Choosing operators to bound an electron attachment energy: 3 electrons in 4 orbitals of the radical cation of trisilane with its Si2–Si3 bond stretched to 4.20 Å

H₈Si₃⁺, the radical cation of trisilane (SMILES [SiH3][SiH2][SiH3], with its heavy atoms numbered from the left), with its Si2–Si3 bond stretched from 2.45 to 4.20 Å. Bond lengths in Å: Si2–H7 1.47. We keep 3 electrons in 4 atom-centred combinations of ROHF/6-31G orbitals of the doublet, and freeze the other 46. They are 1 = sp(Si2→H7), 2 = s(H7), 3 = p(Si2→Si3), 4 = sp(Si3→Si2).

Let a_p and b_p remove an up and a down electron from orbital p, and E_pq = a_p†a_q + b_p†b_q. Then H = Σ h_pq E_pq + ½ Σ (pq|rs) (E_pq E_rs − δ_qr E_ps) is defined by these rounded integrals, with h_pq = h_qp and (pq|rs) = (qp|rs) = (rs|pq). Any others are set to zero. That can drop small repulsion integrals, apart from their mean field, which we add to h. With that and the rounding, this H is only a model of the active space. Energies are in millihartree.
h11 = −1083, h22 = −1229, h33 = −1000, h44 = −696, h12 = −319, h13 = −48, h14 = 2, h23 = 37, h24 = 2, h34 = −33
(11|11) = 466, (11|22) = 383, (11|33) = 362, (11|44) = 145, (22|22) = 817, (22|33) = 272, (22|44) = 122, (33|33) = 372, (33|44) = 168, (44|44) = 356
(12|12) = 11, (13|13) = 41, (23|23) = 3, (34|34) = 4
(11|12) = 17, (11|13) = 8, (11|23) = −4, (11|24) = −2, (11|34) = −11, (22|12) = 12, (22|13) = −4, (22|14) = 3, (22|23) = −16, (22|24) = −9, (22|34) = −8, (33|13) = 9, (33|34) = −5, (44|12) = −2, (44|13) = 7, (44|14) = −3, (44|23) = 3, (44|34) = 2
(12|23) = −2, (13|14) = −4, (13|34) = 3

Let E₁ be the lowest energy of this finite-basis H for 3 electrons with total spin 1/2 (sector 1), and E₂ that for 4 electrons with total spin 1 (sector 2), in the same orbitals. To bound E₂ − E₁ we need both energies from both sides. ⟨H⟩ is linear in the moments γ_pq = ⟨E_pq⟩ and Γ(pq|rs) = ⟨E_pq E_rs⟩ − δ_qr γ_ps, the spin-free one- and two-electron reduced density matrices (RDMs). As H is real, we can take the state to be real, with γ_pq = γ_qp and Γ(pq|rs) = Γ(rs|pq) = Γ(qp|sr). Minimizing ⟨H⟩ over all values of the moments that meet a chosen set of necessary conditions is a semidefinite program, and gives a lower bound (the variational 2-RDM method, or bootstrap).

Our operators are the excitations E_pq, the triplet excitations M_pq = √6 b_p†a_q, the singlet pairs S_pq = b_q a_p + b_p a_q, the triplet pairs T_pq = √6 a_q a_p, the hole pairs S† and T†, and c_p = √2 a_p and c†. The square roots only clear fractions. Averaging a state over all directions of its spin leaves γ and Γ unchanged, so we always do so, for trial states too. Then γ and Γ determine the averages of our operators' products. Normal ordering gives
⟨E_pq†E_rs⟩ = δ_pr γ_qs + Γ(qp|rs)
⟨M_pq†M_rs⟩ = 3δ_pr γ_qs − Γ(qp|rs) − 2Γ(qs|rp)
⟨S_pq†S_rs⟩ = Γ(pr|qs) + Γ(ps|qr)
⟨T_pq†T_rs⟩ = Γ(pr|qs) − Γ(ps|qr)
For holes, add 2δ_pq w_rs + 2δ_rs w_pq − δ_ps w_rq − δ_rq w_ps to each Γ(pq|rs), where w = δ − γ.

The N-representability conditions that we impose are:
- Sum rules, two for the number of electrons and one for the total spin: in sector 1, Σ γ_pp = 3, Σ_r Γ(pq|rr) = 2γ_pq and Σ Γ(pq|qp) = 0, and in sector 2, Σ γ_pp = 4, Σ_r Γ(pq|rr) = 3γ_pq and Σ Γ(pq|qp) = −4.
- Box bounds: 0 ≤ γ_pp ≤ 2, 0 ≤ Γ(pp|qq) ≤ 4, and any other γ is within ±1 and Γ within ±2.
- ⟨A†A⟩ ≥ 0 for each single operator A above.
- The square O†O has ⟨O†O⟩ ≥ 0 for every real combination O of the operators in a chosen basis, so that their moment matrix ⟨A†B⟩ is positive semidefinite. It has a block for each type of operator, and the constant 1 counts as type E. Complete blocks give the P (S, T), Q (S†, T†) and G (E, M) conditions.

This H is small enough to diagonalize, so we do that first. To make a trial state for each sector, we take the main kets of its exact lowest state, and optimize and round their amplitudes. Each trial state, which we don't normalize, gives an upper bound. In its kets, pq creates the singlet pair a_p†b_q† + a_q†b_p†, pp creates a_p†b_p†, and a lone p creates a_p†.
ψ₁ = 100|12 4⟩ + 81|11 4⟩ + 81|22 4⟩ + 69|12 3⟩ + 58|22 3⟩ + 51|11 3⟩ − 7|11 2⟩ + 5|22 1⟩ + 5|23 4⟩ − 5|33 4⟩ + 3|13 2⟩
Its energy is U₁ ≈ −2878.784, and its correlation energy, counted from the determinant of its most occupied natural orbitals, is 14.7. The orbitals hold 0.98, 1.02, 0.31 and 0.69 electrons.

ψ₂ = 100|12 3 4⟩ + 87|22 3 4⟩ + 71|11 3 4⟩ − 15|11 2 4⟩ + 13|22 1 4⟩ + 6|13 2 4⟩ + 3|22 1 3⟩ − 2|11 2 3⟩
Its energy is U₂ ≈ −3077.198, and its correlation energy, counted from the determinant of its most occupied natural orbitals, is 14.1. The orbitals hold 0.93, 1.08, 0.99 and 1.00 electrons. We also solve each sector with complete blocks beforehand, and use those bounds and the exact energies to decide when to stop.

Each sector's gap is its U minus its lower bound, a gain is a rise of that bound, and the window on E₂ − E₁ is the sum of the two gaps. We use one basis for both sectors. We start with these operators in the basis:
Complete blocks: S, T
The bounds are then −2948.0 and −3465.

At each step we look for single operators or groups of up to three that would rule out either sector's minimizer, and shortlist them by cheap estimates that use the trial states. We try each candidate by solving both sectors again, and keep the one that narrows the window most per operator. Those that we show or work through are picked afterwards: the winner, the best for each sector alone, and a sample that favours the better ones. We give each with the lowest eigenvalue that its block would have at each sector's minimizer. It can gain only where that is negative. Choices are made before rounding, and ties or very near ties are broken arbitrarily. Gains, losses and computed bounds follow from the rounded gaps, so a very small gain or loss shows as zero. Moments, matrix entries, weights and other diagnostics are each rounded from unrounded values, so they can disagree in the last digits, or show as zero when small. Numbers are computed in floating point unless they are called proved. Proved bounds are rounded outwards, and their differences come from the printed numbers. By the minimizer we mean the optimal moments, taken near their analytic centre if they aren't unique.

The dual solution is a certificate: it writes ⟨H⟩ as the bound plus nonnegative terms, such as weighted squares. A term's slack is its value in ψ, so the slacks add up to the gap and show where the bound, or ψ, falls short. In a tight certificate, an operator's square can therefore have a large weight only if the operator nearly annihilates ψ. A certificate's split into squares isn't unique, so squares that we quote in different places can come from different splits.

Step 1. The gaps are 69.2 and 388. We try 17 candidates, and show 9.
Sector 2. Slack in each block or other part of the certificate, leaving out any that rounds to zero: single operators 59, S 127, T 202.
The minimizer in sector 2 has Γ(12|22) = 0.01 (0.54 in ψ₂; coefficient 24 in ⟨H⟩) and Γ(22|22) = 0.01 (0.49 in ψ₂). For A = S12† and B = S22†,
⟨A†A⟩ = 2 − γ11 − γ22 + Γ(11|22) + Γ(12|21) = 0.02
⟨A†B⟩ = −2γ12 + 2Γ(12|22) = −1.96, ⟨B†B⟩ = 4 − 4γ22 + 2Γ(22|22) = 0
So O = A + B has ⟨O†O⟩ = −3.9, against 0.08 in ψ₂.
add | eigenvalue in sector 1 | in sector 2 | gain in sector 1 | in sector 2
E11, E21, E44 | −0.030 | −1.2 | 0.0 | 145
E11, E22, E44 | −0.14 | −1.1 | 0.7 | 169
E22, E34, E44 | −0.38 | −1.0 | 12.5 | 112
M13, M14, M24 | −0.77 | −3.2 | 6.0 | 103
M13, M24 | −0.53 | −1.9 | 5.7 | 42
M14, M24 | −0.70 | −2.8 | 4.2 | 101
S11†, S12† | 0.011 | −1.9 | 0.0 | 116
S12†, S22† | −1.0 | −1.9 | 40.5 | 225
S34†, S44† | −0.48 | −1.9 | 1.9 | 101
We keep S12† and S22†. The operator S12† + 1.1 S22† puts an electron into the bonding combination of sp(Si2→H7) and s(H7), φ1 + 1.1φ2 (where φ_p is orbital p), which already holds 1.98 electrons. So its square averages to only 0.045 in ψ₂, against 1.2 for S12† alone. The new certificate in sector 2 has S12† in the square of S22† + 0.82 S12†, with weight 82, and its cross terms with S12† supply −269 of the coefficient −638 of γ12 in ⟨H⟩.

Step 2. The gaps are 28.74 and 162.9. We try 16 candidates, and show 9.
Sector 2. Terms with most slack, taking at most one from each block: the square of T24 − 0.74 T23 − 0.49 T13 − 0.2 T12 + … with weight 13 has 57; the square of S23 + 0.96 S13 − 0.65 S11 − 0.64 S22 + … with weight 15 has 44.
Sector 2. The off-diagonal moments that lower the minimizer's energy most, relative to ψ₂, are γ34 = 0.83 (0.00 in ψ₂; coefficient −66 in ⟨H⟩), Γ(11|34) = 1.12 (0.00 in ψ₂; coefficient −22 in ⟨H⟩) and Γ(22|34) = 1.02 (0.00 in ψ₂; coefficient −16 in ⟨H⟩).
The minimizer in sector 1 has γ14 = 0.28 (0.02 in ψ₁; coefficient 4 in ⟨H⟩) and γ24 = 0.23 (−0.03 in ψ₁; coefficient 4 in ⟨H⟩). For A = S14†, B = S24† and C = S44†,
⟨A†A⟩ = 2 − γ11 − γ44 + Γ(11|44) + Γ(14|41) = 0.73
⟨A†B⟩ = −γ12 + Γ(12|44) + Γ(14|42) = −0.70, ⟨B†B⟩ = 2 − γ22 − γ44 + Γ(22|44) + Γ(24|42) = 0.66
⟨A†C⟩ = −2γ14 + 2Γ(14|44) = −0.57, ⟨B†C⟩ = −2γ24 + 2Γ(24|44) = −0.46, ⟨C†C⟩ = 4 − 4γ44 + 2Γ(44|44) = 1.71
So O = A + B + 0.5C has ⟨O†O⟩ = −0.61, against 0.37 in ψ₁.
add | eigenvalue 1 | eigenvalue 2 | gain 1 | gain 2
S11†, S33† | −0.074 | −1.5 | 4.13 | 33.4
S11†, S33†, S34† | −0.13 | −2.2 | 4.29 | 36.9
S14† | −0.33 | −0.58 | 8.03 | 9.4
S14†, S24†, S44† | −0.68 | −1.2 | 9.26 | 18.1
S23† | −0.16 | −1.2 | 6.17 | 25.7
S33†, S34† | −0.088 | −1.8 | 1.90 | 13.7
S33†, S34†, S44† | −0.14 | −2.2 | 1.91 | 71.3
S34† | −0.0023 | −0.79 | 0.06 | 7.0
S44† | −0.000005 | −0.056 | 0.00 | 0.0
We keep S23†, which puts a singlet pair into s(H7) and p(Si2→Si3).

Step 3. The gaps are 22.57 and 137.2. We try 15 candidates, and show 10.
The minimizer in sector 2 has Γ(11|12) = 0.22 (0.44 in ψ₂; coefficient 34 in ⟨H⟩), γ11 = 1.04 (0.93 in ψ₂), Γ(11|11) = 0.08 (0.33 in ψ₂), γ12 = 0.95, γ22 = 0.98, Γ(11|22) = 0.60 and Γ(12|21) = 0.54. For O = S11† + 0.7 S12†,
⟨O†O⟩ = [4 − 4γ11 + 2Γ(11|11)] + 0.49[2 − γ11 − γ22 + Γ(11|22) + Γ(12|21)] + 1.4[2Γ(11|12) − 2γ12] = 0.00 + 0.55 − 2.04 = −1.49, against 0.05 in ψ₂.
add | eigenvalue 1 | eigenvalue 2 | gain 1 | gain 2
E11, E21, E44 | 0.14 | −0.67 | 0.00 | 27.9
E11, E34, E44 | 0.080 | −0.75 | 0.00 | 27.6
E13, E14, E23 | −0.076 | −1.1 | 0.40 | 21.4
S11† | −0.25 | −1.0 | 7.09 | 21.6
S13† | −0.38 | −0.78 | 10.44 | 12.5
S13†, S14† | −0.61 | −1.0 | 10.70 | 14.3
S13†, S14†, S24† | −0.73 | −1.3 | 11.21 | 21.1
S14†, S24†, S44† | −0.74 | −1.0 | 7.40 | 11.3
S24† | −0.074 | −0.70 | 2.74 | 8.8
S34†, S44† | −0.029 | −1.5 | 0.39 | 49.2
We keep S11†, which puts a singlet pair into sp(Si2→H7). The operator S11† + 1.1 S12† puts an electron into the bonding combination of sp(Si2→H7) and s(H7), φ1 + 1.1φ2, which already holds 1.98 electrons. So its square averages to only 0.049 in ψ₂, against 0.95 for S11† alone. The new certificate in sector 2 has S11† in the square of S11† − 0.57 S22† + 0.37 S12† − 0.19 S23†, with weight 49.

Step 4. The gaps are 15.48 and 115.6. We try 14 candidates, and show 8.
Sector 2. Terms with most slack: the square of T13 − 0.95 T24 + 0.75 T23 − 0.65 T14 + … with weight 6.4 has 54; the square of S13 + 0.46 S23 − 0.32 S24 − 0.2 S14 + … with weight 30 has 36.
The minimizer in sector 2 has Γ(23|42) = −0.92 (0.00 in ψ₂; coefficient 0 in ⟨H⟩) and γ34 = 0.81 (0.00 in ψ₂; coefficient −66 in ⟨H⟩). For A = S23† and B = S24†,
⟨A†A⟩ = 2 − γ22 − γ33 + Γ(22|33) + Γ(23|32) = 0.00
⟨A†B⟩ = −γ34 + Γ(22|34) + Γ(23|42) = −0.74, ⟨B†B⟩ = 2 − γ22 − γ44 + Γ(22|44) + Γ(24|42) = 0.19
So O = A + 0.9B has ⟨O†O⟩ = −1.2, against 0.90 in ψ₂.
add | eigenvalue 1 | eigenvalue 2 | gain 1 | gain 2
E14, E23 | −0.082 | −0.77 | 1.91 | 18.6
E32, E41 | 0.45 | −0.76 | 0.00 | 17.9
S13† | −0.32 | −1.0 | 4.75 | 20.1
S14†, S24† | −0.54 | −1.2 | 2.70 | 9.6
S24† | −0.30 | −0.87 | 2.37 | 9.1
S33† | −0.12 | −1.3 | 3.68 | 10.8
S33†, S34† | −0.17 | −2.2 | 3.84 | 11.9
S34† | −0.0011 | −1.2 | 0.06 | 5.1
We keep S13†, which puts a singlet pair into sp(Si2→H7) and p(Si2→Si3). The operator S13† + 1.1 S23† puts an electron into the bonding combination of sp(Si2→H7) and s(H7), φ1 + 1.1φ2, which already holds 1.98 electrons. So its square averages to only 0.031 in ψ₂, against 0.49 for S13† alone. The new certificate in sector 2 has S13† in the square of S13† + 0.71 S23† − 0.58 S22† + 0.39 S11† + …, with weight 19, and its cross terms with S13† supply −29 of the coefficient −96 of γ13 in ⟨H⟩.

Step 5. The gaps are 10.73 and 95.5. We try 13 candidates, and show 9.
The minimizer in sector 2 has γ34 = 0.68 (0.00 in ψ₂; coefficient −66 in ⟨H⟩), γ33 = 0.99, γ44 = 1.00, Γ(33|44) = 0.89, Γ(34|43) = −0.74, Γ(34|44) = 0.00 and Γ(44|44) = 0.00. For O = S44† + 0.9 S34†,
⟨O†O⟩ = [4 − 4γ44 + 2Γ(44|44)] + 0.81[2 − γ33 − γ44 + Γ(33|44) + Γ(34|43)] + 1.8[2Γ(34|44) − 2γ34] = 0.00 + 0.13 − 2.45 = −2.32, against 0.01 in ψ₂.
add | eigenvalue 1 | eigenvalue 2 | gain 1 | gain 2
M11, M22 | −0.067 | −0.068 | 2.91 | 1.4
M21, M22 | −0.058 | −0.055 | 3.19 | 1.0
S14† | −0.033 | −0.18 | 0.26 | 0.3
S14†, S24† | −0.22 | −0.69 | 3.29 | 15.8
S24† | −0.070 | −0.31 | 0.57 | 1.7
S33† | −0.082 | −1.0 | 2.78 | 7.0
S33†, S34† | −0.13 | −1.7 | 3.20 | 33.2
S34† | −0.0055 | −0.51 | 0.06 | 1.9
S34†, S44† | −0.013 | −1.4 | 0.10 | 59.2
We keep S34† and S44†.

Step 6. The gaps are 10.63 and 36.3. We try 10 candidates, and show 6.
Sector 1. Slack by part: S 5.1, S† 1.7, T 3.8.
Sector 1. Terms with most slack: the square of S12 − 0.97 S22 − 0.7 S33 − 0.64 S11 + … with weight 37 has 3.6; the square of T24 − 0.87 T14 − 0.69 T13 + 0.52 T23 + … with weight 37 has 3.2.
Sector 2. Slack by part: single operators 14.1, S 15.5, S† 2.2, T 4.5.
The minimizer in sector 2 has Γ(14|42) = −0.91 (−0.48 in ψ₂; coefficient 0 in ⟨H⟩) and Γ(14|41) = −0.96 (−0.49 in ψ₂; coefficient 0 in ⟨H⟩). For A = S24† and B = S14†,
⟨A†A⟩ = 2 − γ22 − γ44 + Γ(22|44) + Γ(24|42) = 0
⟨A†B⟩ = −γ12 + Γ(12|44) + Γ(14|42) = −0.94, ⟨B†B⟩ = 2 − γ11 − γ44 + Γ(11|44) + Γ(14|41) = 0.12
So O = A + 0.9B has ⟨O†O⟩ = −1.6, against 0.02 in ψ₂.
add | eigenvalue 1 | eigenvalue 2 | gain 1 | gain 2
M11, M21 | −0.074 | −0.10 | 3.81 | 2.9
M11, M21, M44 | −0.078 | −0.56 | 3.86 | 14.0
M11, M22 | −0.067 | −0.079 | 2.93 | 2.1
S14† | −0.017 | −0.52 | 0.20 | 0.7
S14†, S24† | −0.19 | −1.2 | 3.36 | 21.3
S33† | −0.17 | −0.84 | 3.44 | 8.2
We keep S14† and S24†. The operator S14† + 1.1 S24† puts an electron into the bonding combination of sp(Si2→H7) and s(H7), φ1 + 1.1φ2, which already holds 1.98 electrons. So its square averages to only 0.025 in ψ₂, against 0.51 for S14† alone. The new certificate in sector 2 has S14† in the square of S24† + 0.88 S14† + 0.09 S34† − 0.06 S13† + …, with weight 29, and its cross terms with S14† supply −2.8 of the coefficient −8 of Γ(13|41) in ⟨H⟩.

Step 7. The gaps are 7.27 and 15.01. We try 9 candidates, and show 6.
Sector 2. Off the diagonal, the energy is lowered most by Γ(13|13) = −0.09 (0.00 in ψ₂; coefficient 41 in ⟨H⟩), γ13 = 0.098 (0.077 in ψ₂; coefficient −96 in ⟨H⟩), Γ(23|32) = −0.65 (−0.48 in ψ₂; coefficient 3 in ⟨H⟩) and Γ(22|23) = −0.028 (−0.043 in ψ₂; coefficient −32 in ⟨H⟩).
The minimizer in sector 2 has Γ(23|23) = −0.10 (0.00 in ψ₂; coefficient 3 in ⟨H⟩) and Γ(13|23) = −0.13 (0.00 in ψ₂; coefficient 0 in ⟨H⟩). For A = S22†, B = S33† and C = S12†,
⟨A†A⟩ = 4 − 4γ22 + 2Γ(22|22) = 0.56
⟨A†B⟩ = 2Γ(23|23) = −0.21, ⟨B†B⟩ = 4 − 4γ33 + 2Γ(33|33) = 0.11
⟨A†C⟩ = −2γ12 + 2Γ(12|22) = −0.85, ⟨B†C⟩ = 2Γ(13|23) = −0.26, ⟨C†C⟩ = 2 − γ11 − γ22 + Γ(11|22) + Γ(12|21) = 1.29
So O = A + B + 0.7C has ⟨O†O⟩ = −0.67, against 0.051 in ψ₂.
add | eigenvalue 1 | eigenvalue 2 | gain 1 | gain 2
E11, E12, E44 | 0.0091 | −0.14 | 0.00 | 3.73
E11, E21, E44 | 0.12 | −0.21 | 0.00 | 4.99
E11, E33, E44 | 0.13 | −0.20 | 0.00 | 4.54
M11, M22 | −0.030 | −0.0082 | 0.93 | 0.02
M21, M22 | −0.032 | −0.00028 | 1.06 | 0.00
S33† | −0.080 | −0.37 | 1.45 | 2.58
We keep S33†, which puts a singlet pair into p(Si2→Si3). To see why S33† and S13† go together, note that S33†|11 2 4⟩ = 2 S13†|12 3 4⟩. These kets have amplitudes −15 and 100 in ψ₂, so they cancel in S33† + 0.3 S13†. Its square averages to 0.00088 in ψ₂, against 0.049 for S33† alone. The new certificate in sector 2 has S33† in the square of S33† + 0.42 S34† + 0.32 S11† + 0.25 S13† + …, with weight 13, and its cross terms with S33† supply 17 of the coefficient 41 of Γ(13|13) in ⟨H⟩.

Step 8. The gaps are 5.82 and 12.43. We try 18 candidates, and show 8.
The minimizer in sector 1 has Γ(12|21) = 0.640 (0.60 in ψ₁; coefficient 11 in ⟨H⟩), Γ(11|22) = 0.645 (0.61 in ψ₁), γ11 = 0.987, γ22 = 1.012, Γ(11|11) = 0.360 and Γ(22|22) = 0.382. For O = M11 + M22,
⟨O†O⟩ = [3γ11 − 3Γ(11|11)] + [3γ22 − 3Γ(22|22)] − 2[Γ(11|22) + 2Γ(12|21)] = 1.881 + 1.890 − 3.850 = −0.079, against 0.010 in ψ₁.
add | eigenvalue 1 | eigenvalue 2 | gain 1 | gain 2
E11, E22, E44 | 0.18 | −0.079 | 0.00 | 2.76
E11, E33, E44 | 0.13 | −0.18 | 0.00 | 4.94
M11, M21 | −0.043 | −0.027 | 1.81 | 0.38
M11, M22 | −0.039 | −0.011 | 1.49 | 0.06
M12, M21 | −0.037 | −0.010 | 1.25 | 0.05
M12, M22 | −0.037 | −0.031 | 1.17 | 0.52
M21, M22, M23 | −0.039 | −0.034 | 1.45 | 0.59
T12†, T13†, T23† | −0.0014 | −0.039 | 0.02 | 0.25
We keep E11, E33 and E44. The new certificate in sector 2 has E11 in the square of E44 − 0.86 E33 − 0.16 E11, with weight 52.

Step 9. The gaps are 5.82 and 7.49. We try 22 candidates, and show 6.
Sector 1. Terms with most slack: the square of T24 − 0.84 T14 − 0.72 T13 + 0.45 T23 + … with weight 17 has 1.4; the square of S24 − 0.99 S14 − 0.93 S13 + 0.79 S23 + … with weight 29 has 1.2; the square of S24† + 0.98 S14† + 0.9 S13† + 0.8 S23† + … with weight 19 has 0.8.
The minimizer in sector 1 has Γ(11|22) = 0.645 (0.61 in ψ₁), Γ(12|21) = 0.640 (0.60 in ψ₁; coefficient 11 in ⟨H⟩), γ22 = 1.012, Γ(12|22) = 0.495 and Γ(22|22) = 0.382. For O = M12 + 0.8 M22,
⟨O†O⟩ = [3γ22 − 2Γ(11|22) − Γ(12|21)] + 0.64[3γ22 − 3Γ(22|22)] − 4.8Γ(12|22) = 1.106 + 1.210 − 2.376 = −0.060, against 0.0083 in ψ₁.
add | eigenvalue 1 | eigenvalue 2 | gain 1 | gain 2
1 | 0.010 | −0.0024 | 0.00 | 0.36
E13 | 0.13 | −0.019 | 0.00 | 1.14
E23 | 0.11 | −0.022 | 0.00 | 1.40
E43 | −0.0013 | −0.00071 | 0.04 | 0.01
M11, M21 | −0.043 | −0.017 | 1.81 | 0.23
M12, M22 | −0.037 | −0.022 | 1.17 | 0.34
We keep E23, which moves an electron from p(Si2→Si3) to s(H7).

Step 10. The gaps are 5.82 and 6.09. We try 19 candidates, and show 8.
The minimizer in sector 1 has Γ(11|22) = 0.645 (0.61 in ψ₁), Γ(12|21) = 0.640 (0.60 in ψ₁; coefficient 11 in ⟨H⟩), γ11 = 0.987, Γ(11|11) = 0.360 and Γ(11|12) = 0.479. For O = M21 + 0.7 M11,
⟨O†O⟩ = [3γ11 − 2Γ(11|22) − Γ(12|21)] + 0.49[3γ11 − 3Γ(11|11)] − 4.2Γ(11|12) = 1.031 + 0.922 − 2.012 = −0.059, against 0.018 in ψ₁.
add | eigenvalue 1 | eigenvalue 2 | gain 1 | gain 2
E12, E34 | −0.0017 | −0.12 | 0.05 | 0.14
E13 | 0.0034 | −0.0037 | 0.00 | 0.09
E21 | 0.022 | −0.026 | 0.00 | 0.34
E41 | 0.11 | −0.0012 | 0.00 | 0.05
M11, M21 | −0.043 | −0.019 | 1.81 | 0.23
M11, M22 | −0.039 | −0.0056 | 1.49 | 0.02
M12, M21 | −0.037 | −0.0025 | 1.25 | 0.00
M12, M22 | −0.037 | −0.023 | 1.17 | 0.35
We keep M11 and M21. The operator M11 + M21 puts an electron into the bonding combination of sp(Si2→H7) and s(H7), φ1 + φ2, which already holds 1.97 electrons. So its square averages to only 0.080 in ψ₁, against 1.8 for M11 alone. The new certificate in sector 1 has M11 in the square of M21 + 0.78 M11, with weight 56.

Step 11. The gaps are 4.01 and 5.86. We try 27 candidates, and show 8.
Sector 1. Terms with most slack: the square of S13 − 0.59 S23 − 0.3 S11 + 0.25 S24 + … with weight 46 has 1.0; the square of T24 − 0.9 T23 + 0.74 T13 − 0.63 T14 + … with weight 13 has 1.0; the square of S13† − 0.8 S22† + 0.8 S23† + 0.58 S24† + … with weight 8.7 has 0.43.
Sector 2. Terms with most slack: the square of S13 − 0.74 S23 + 0.18 S11 − 0.11 S14 + … with weight 45 has 1.2; the square of S13† + 0.78 S23† + 0.26 S12† + 0.21 S11† + … with weight 37 has 1.0.
Sector 2. Off the diagonal, the energy is lowered most by γ23 = −0.13 (−0.08 in ψ₂; coefficient 74 in ⟨H⟩), Γ(13|31) = −0.56 (−0.51 in ψ₂; coefficient 41 in ⟨H⟩), Γ(22|34) = 0.12 (0.00 in ψ₂; coefficient −16 in ⟨H⟩) and Γ(13|41) = 0.13 (0.00 in ψ₂; coefficient −8 in ⟨H⟩).
The minimizer in sector 1 has Γ(22|33) = 0.45 (0.33 in ψ₁). For A = E22, B = E21, C = E33 and D = E12,
⟨A†A⟩ = γ22 + Γ(22|22) = 1.412
⟨A†B⟩ = γ12 + Γ(12|22) = 1.4655, ⟨B†B⟩ = γ11 + Γ(12|21) = 1.596
⟨A†C⟩ = Γ(22|33) = 0.447, ⟨B†C⟩ = Γ(12|33) = 0.318, ⟨C†C⟩ = γ33 + Γ(33|33) = 0.340
⟨A†D⟩ = Γ(12|22) = 0.49, ⟨B†D⟩ = Γ(12|12) = 0.39, ⟨C†D⟩ = Γ(12|33) = 0.32, ⟨D†D⟩ = γ22 + Γ(12|21) = 1.62
So O = A − 0.8B − 0.5C − 0.01D has ⟨O†O⟩ = −0.019, against 0.078 in ψ₁.
add | eigenvalue 1 | eigenvalue 2 | gain 1 | gain 2
E12, E21 | −0.016 | −0.030 | 0.66 | 0.48
E12, E21, E22 | −0.054 | −0.045 | 2.23 | 0.65
E21 | 0.0002 | −0.028 | 0.00 | 0.38
E34 | 0.0041 | −0.023 | 0.00 | 0.10
M12 | −0.00087 | −0.0043 | 0.04 | 0.10
M22, M23 | −0.00081 | −0.026 | 0.04 | 0.60
M33 | −0.0016 | −0.0068 | 0.12 | 0.20
M44 | −0.00026 | −0.00074 | 0.01 | 0.02
We keep E12, E21 and E22. Note that E11|11 4⟩ = E12|12 4⟩. These kets have amplitudes 81 and 100 in ψ₁, so they cancel in E11 − 0.81 E12. Its square averages to 0.071 in ψ₁, against 1.4 for E11 alone. The new certificate in sector 1 has E12 in the square of E22 − 0.75 E11 − 0.72 E21 + 0.68 E12 + …, with weight 82.

Step 12. The gaps are 1.782 and 5.21. We try 24 candidates, and show 7.
Sector 2. Slack by part: single operators 0.2, E 0.3, S 2.2, S† 2.0, T 0.5.
The minimizer in sector 1 has Γ(13|31) = −0.21 (−0.16 in ψ₁; coefficient 41 in ⟨H⟩) and Γ(11|22) = 0.609 (0.605 in ψ₁). For A = M21, B = M11 and C = M33,
⟨A†A⟩ = 3γ11 − 2Γ(11|22) − Γ(12|21) = 1.139
⟨A†B⟩ = −3Γ(11|12) = −1.4389, ⟨B†B⟩ = 3γ11 − 3Γ(11|11) = 1.818
⟨A†C⟩ = −Γ(12|33) − 2Γ(13|32) = 0.014, ⟨B†C⟩ = −Γ(11|33) − 2Γ(13|31) = 0.115, ⟨C†C⟩ = 3γ33 − 3Γ(33|33) = 0.98
So O = A + 0.8B − 0.1C has ⟨O†O⟩ = −0.011, against 0.0081 in ψ₁.
add | eigenvalue 1 | eigenvalue 2 | gain 1 | gain 2
E13 | −0.0081 | −0.044 | 0.105 | 0.85
E24 | −0.000043 | −0.0011 | 0.002 | 0.08
E32 | −0.00055 | −0.0031 | 0.095 | 0.46
M12 | −0.000035 | −0.0034 | 0.002 | 0.03
M13, M23 | −0.0030 | −0.036 | 0.104 | 0.58
M33 | −0.0069 | −0.0085 | 0.431 | 0.30
T12†, T13†, T23† | 0.0004 | −0.065 | 0.000 | 0.74
We keep E13, which moves an electron from p(Si2→Si3) to sp(Si2→H7). Note that E13|22 3 4⟩ = −E23|12 3 4⟩. These kets have amplitudes 87 and 100 in ψ₂, so they cancel in E13 + 0.87 E23. Its square averages to 0.022 in ψ₂, against 0.48 for E13 alone. The new certificate in sector 2 has E13 in the square of E22 − 0.87 E11 − 0.82 E21 + 0.67 E12 + 0.42 E13 + 0.24 E23 + …, with weight 23, and its cross terms with E13 supply 13 of the coefficient 74 of γ23 in ⟨H⟩.

Step 13. The gaps are 1.677 and 4.36. We try 26 candidates, and show 8.
The minimizer in sector 2 has Γ(13|31) = −0.60 (−0.51 in ψ₂; coefficient 41 in ⟨H⟩) and Γ(11|22) = 0.630 (0.617 in ψ₂). For A = M21, B = M11 and C = M33,
⟨A†A⟩ = 3γ11 − 2Γ(11|22) − Γ(12|21) = 0.935
⟨A†B⟩ = −3Γ(11|12) = −1.311, ⟨B†B⟩ = 3γ11 − 3Γ(11|11) = 1.838
⟨A†C⟩ = −Γ(12|33) − 2Γ(13|32) = 0.02, ⟨B†C⟩ = −Γ(11|33) − 2Γ(13|31) = 0.29, ⟨C†C⟩ = 3γ33 − 3Γ(33|33) = 2.97
So O = A + 0.7B − 0.1C has ⟨O†O⟩ = −0.015, against 0.024 in ψ₂.
add | eigenvalue 1 | eigenvalue 2 | gain 1 | gain 2
E34 | −0.0012 | −0.14 | 0.029 | 0.13
M22 | −0.0011 | −0.0012 | 0.042 | 0.03
M24 | −0.00027 | −0.000010 | 0.013 | 0.00
M33 | −0.0054 | −0.012 | 0.336 | 0.67
M33, M43 | −0.0055 | −0.022 | 0.336 | 0.73
M34 | −0.0073 | −0.0032 | 0.408 | 0.03
M34, M43, M44 | −0.016 | −0.013 | 0.434 | 0.11
M43 | −0.000057 | −0.010 | 0.001 | 0.06
We keep M33, which flips the spin in p(Si2→Si3).

Step 14. The gaps are 1.341 and 3.69. We try 27 candidates, and show 9.
Sector 2. Terms with most slack: the square of S13 − 0.65 S23 + 0.2 S33 − 0.18 S14 + … with weight 31 has 1.0; the square of M21 + 0.73 M11 − 0.07 M33 with weight 51 has 0.6.
The minimizer in sector 2 has Γ(23|32) = −0.37 (−0.48 in ψ₂; coefficient 3 in ⟨H⟩) and γ22 = 1.079 (1.085 in ψ₂). For A = M12, B = M22 and C = M33,
⟨A†A⟩ = 3γ22 − 2Γ(11|22) − Γ(12|21) = 1.398
⟨A†B⟩ = −3Γ(12|22) = −1.595, ⟨B†B⟩ = 3γ22 − 3Γ(22|22) = 1.832
⟨A†C⟩ = −Γ(12|33) − 2Γ(13|32) = 0.015, ⟨B†C⟩ = −Γ(22|33) − 2Γ(23|32) = −0.32, ⟨C†C⟩ = 3γ33 − 3Γ(33|33) = 2.96
So O = A + 0.9B + 0.1C has ⟨O†O⟩ = −0.014, against 0.019 in ψ₂.
add | eigenvalue 1 | eigenvalue 2 | gain 1 | gain 2
E42 | −0.000038 | −0.0013 | 0.002 | 0.02
M12, M22 | −0.0043 | −0.018 | 0.100 | 1.05
M12, M34 | −0.013 | −0.0076 | 0.178 | 0.49
M22 | −0.00051 | −0.000043 | 0.015 | 0.00
M23 | −0.00017 | −0.0024 | 0.009 | 0.17
M24 | −0.00041 | −0.00020 | 0.023 | 0.00
M34 | −0.0060 | −0.0013 | 0.091 | 0.01
M41 | −0.000094 | −0.00073 | 0.004 | 0.03
M43, M44 | −0.0081 | −0.011 | 0.089 | 0.08
We keep M12 and M22. Note that M12|22 3 4⟩ = −M22|12 3 4⟩. These kets have amplitudes 87 and 100 in ψ₂, so they cancel in M12 + 0.87 M22. Its square averages to 0.009 in ψ₂, against 1.4 for M12 alone. The new certificate in sector 2 has M22 in the square of M12 − 0.77 M21 − 0.75 M11 + 0.69 M22 + …, with weight 45, and its cross terms with M22 supply −145 of the coefficient −638 of γ12 in ⟨H⟩.

Step 15. The gaps are 1.241 and 2.637. We try 21 candidates, and show 8.
Sector 2. Slack by part: E 0.17, M 0.29, S 0.88, S† 0.90, T 0.40.
The minimizer in sector 2 has Γ(12|21) = 0.589 (0.576 in ψ₂; coefficient 11 in ⟨H⟩) and γ11 = 0.932 (0.928 in ψ₂). For A = T12† and B = T24†,
⟨A†A⟩ = 6 − 3γ11 − 3γ22 + Γ(11|22) − Γ(12|21) = 0.0011
⟨A†B⟩ = 3γ14 + Γ(12|24) − Γ(14|22) = 0.054, ⟨B†B⟩ = 6 − 3γ22 − 3γ44 + Γ(22|44) − Γ(24|42) = 1.40
So O = A − 0.04B has ⟨O†O⟩ = −0.0010, against 0.0055 in ψ₂.
add | eigenvalue 1 | eigenvalue 2 | gain 1 | gain 2
E14 | −0.00010 | −0.0084 | 0.003 | 0.215
E31 | −0.0011 | −0.0014 | 0.147 | 0.076
E32 | −0.0012 | −0.0011 | 0.140 | 0.070
E34 | −0.0028 | −0.070 | 0.060 | 0.034
E43 | −0.0035 | −0.13 | 0.071 | 0.120
M13 | −0.00075 | −0.00031 | 0.045 | 0.011
M31 | −0.0038 | −0.0042 | 0.056 | 0.212
T12†, T24† | 0.0086 | −0.0010 | 0.000 | 0.006
We keep M31, which moves an electron from sp(Si2→H7) to p(Si2→Si3) and flips its spin. The new certificate in sector 2 has M31 in the square of M12 − 0.9 M21 − 0.87 M11 + 0.65 M22 + 0.04 M31 + …, with weight 41, and its cross terms with M31 supply all of the coefficient −4 of Γ(12|23) in ⟨H⟩.

Step 16. The gaps are 1.185 and 2.425. We try 22 candidates, and show 8.
Sector 1. Slack by part: E 0.29, M 0.23, S 0.32, S† 0.13, T 0.22.
The minimizer in sector 2 has Γ(22|34) = 0.10 (0.00 in ψ₂; coefficient −16 in ⟨H⟩). For A = E43, B = E21 and C = E22,
⟨A†A⟩ = γ33 + Γ(34|43) = 0.04
⟨A†B⟩ = Γ(12|43) = −0.021, ⟨B†B⟩ = γ11 + Γ(12|21) = 1.52
⟨A†C⟩ = Γ(22|34) = 0.096, ⟨B†C⟩ = γ12 + Γ(12|22) = 1.49, ⟨C†C⟩ = γ22 + Γ(22|22) = 1.55
So O = A + 0.7B − 0.7C has ⟨O†O⟩ = −0.080, against 0.032 in ψ₂.
add | eigenvalue 1 | eigenvalue 2 | gain 1 | gain 2
E14 | −0.000017 | −0.0074 | 0.002 | 0.185
E24 | −0.0014 | −0.0047 | 0.032 | 0.134
E32 | −0.0014 | −0.00031 | 0.103 | 0.022
E43 | −0.0034 | −0.10 | 0.074 | 0.135
M14, M24, M43 | −0.0019 | −0.040 | 0.053 | 0.245
M23 | −0.00029 | −0.00034 | 0.012 | 0.022
M34 | −0.012 | −0.0024 | 0.125 | 0.019
M43 | −0.00022 | −0.017 | 0.002 | 0.057
We keep E43, which moves an electron from p(Si2→Si3) to sp(Si3→Si2).

With 25 operators added, the gaps are 1.111 and 2.290. We stop here to keep the program small. Complete blocks would leave 0.627 and 1.615. This is what each of the earlier choices is now worth:
operators | loss in sector 1 if removed | in sector 2
S12†, S22† | 1.214 | 6.34
S23† | 0.034 | 3.11
S11† | 0.225 | 1.28
S13† | 0.002 | 2.63
S34†, S44† | 0.001 | 2.27
S14†, S24† | 0.123 | 16.46
S33† | 0.840 | 2.54
E11, E33, E44 | 2.69 | 9.53
E23 | 0.098 | 1.02
M11, M21 | 0.195 | 0.79
E12, E21, E22 | 2.44 | 2.48
E13 | 0.097 | 1.01
M33 | 0.426 | 1.77
M12, M22 | 0.156 | 1.02
M31 | 0.059 | 0.227

The sum-of-squares certificate for the conditions that we chose, rounded to rational numbers and verified in exact arithmetic, proves E₁ ≥ −2879.895. These are some of its main squares:
weight | operator | slack
77 | E22 − 0.68 E21 − 0.65 E11 + 0.64 E12 + … | 0.19
65 | S12† + 0.63 S22† + 0.61 S11† − 0.05 S23† + … | 0.12
52 | S22 − 0.55 S11 − 0.39 S12 + 0.19 S23 + … | 0.08
33 | M21 + 0.99 M11 − 0.47 M12 − 0.19 M22 + … | 0.15

The sum-of-squares certificate for the conditions that we chose, rounded to rational numbers and verified in exact arithmetic, proves E₂ ≥ −3079.489. These are some of its main squares:
weight | operator | slack
83 | S22† + 0.39 S12† − 0.37 S11† − 0.2 S23† + … | 0.11
52 | E11 − 0.6 E44 − 0.53 E33 + 0.45 E21 + … | 0.04
43 | S22 − 0.54 S12 − 0.45 S11 + 0.23 S13 + … | 0.04
42 | M12 − 0.95 M21 − 0.94 M11 + 0.63 M22 + … | 0.36

With the trial states, we have proved −2879.895 ≤ E₁ ≤ −2878.784 and −3079.489 ≤ E₂ ≤ −3077.198, and so −200.705 ≤ E₂ − E₁ ≤ −197.303. In particular, sector 2 is the lower. This holds for this rounded H, and is not a bound for the real molecule. Our earlier diagonalization gave E₂ − E₁ ≈ −198.485.